Particular solutions in a notched quadrilateral

The vertices are A(0, 0), B(3, 2), C(6, 3) and D(2, 4), anticlockwise. Enclose the lowest eigenvalues of the continuum −∇² with hard walls.

Bounds are rounded outwards (lower ones down, upper ones up), and the relative error ε is rounded up.

In polar coordinates about a corner, with θ = 0 on the next side and continuous across the polygon, write [ν] = J_ν(2r) sin νθ. If ν is a multiple of 180°/angle, this vanishes on both adjacent sides. The sum u of the terms below solves −∇²u = 2²u exactly, and is fitted to be small on the walls. Every fit starts from an accurate finite-element estimate of the level.

corner | angle | terms | r, θ at (2.6, 2.8) | value there
A | 29.74° | −0.05[6.051] | 3.821, 13.4° | −0.017
B | 195.26° | 1.49[0.922] − 0.13[1.844] − 0.12[2.766] + 0.05[3.687] + 0.93[4.609] − 0.04[5.531] − 1.31[6.453] − 0.44[7.375] | 0.8944, 98.1° | 0.908
C | 32.47° | −0.15[5.543] | 3.406, 17.4° | −0.054
D | 102.53° | 0.33[1.756] + 0.01[3.511] + 0.17[5.267] + 0.02[7.022] | 1.342, 53.1° | 0.162

side | u at its midpoint, corner by corner | proved bound on its size along the side
AB | −0.0076 + 0.0121 = 0.0045 | 0.016
BC | −0.0016 + 0.0049 = 0.0033 | 0.016
CD | 0.005 − 0.015 = −0.010 | 0.033
DA | −0.022 + 0.016 = −0.006 | 0.030

On the disc of radius 0.85 about (2.6, 2.8), the angular mean of u is 0.999 J₀(2r), whose square integrates to 0.999²π×0.85²(J₀² + J₁²), with J₀ = 0.398 and J₁ = 0.578 at the rim. So ‖u‖ ≥ 1.05. Then ε = (wall maximum)√area/‖u‖ ≤ 0.033√7.5/1.05 ≤ 0.087, and Moler–Payne puts a level between 2²/(1 ± ε), in [3.67, 4.39]. It is λ₁, since finite elements prove λ₂ ≥ 7.09. Longer sums, with the wavenumber refitted, give:

terms | relative error ε | lower | upper | time
16 | 0.040 | 3.87 | 4.20 | 0.1 s
24 | 0.012 | 3.980 | 4.078 | 0.2 s
32 | 0.0042 | 4.011 | 4.046 | 0.2 s
40 | 0.0012 | 4.0233 | 4.0331 | 0.3 s
48 | 0.00068 | 4.0254 | 4.0309 | 0.3 s

With one corner left out and all 32 terms placed at the others, ε is 0.050 without B (ν = 0.922), 0.0045 without C (ν = 5.543), 0.0040 without A (ν = 6.051) and 0.0027 without D (ν = 1.756).

Higher levels are enclosed in the same way, and numbered by finite-element bounds on their neighbours.

level | the one before ≤ | the next ≥ | ε, 48 terms | enclosure
2 | 4.03 | 9.55 | 0.00038 | 7.1499 to 7.1554
3 | 7.16 | 12.6 | 0.00036 | 9.6465 to 9.6535
4 | 9.65 | 13.2 | 0.00060 | 12.829 to 12.846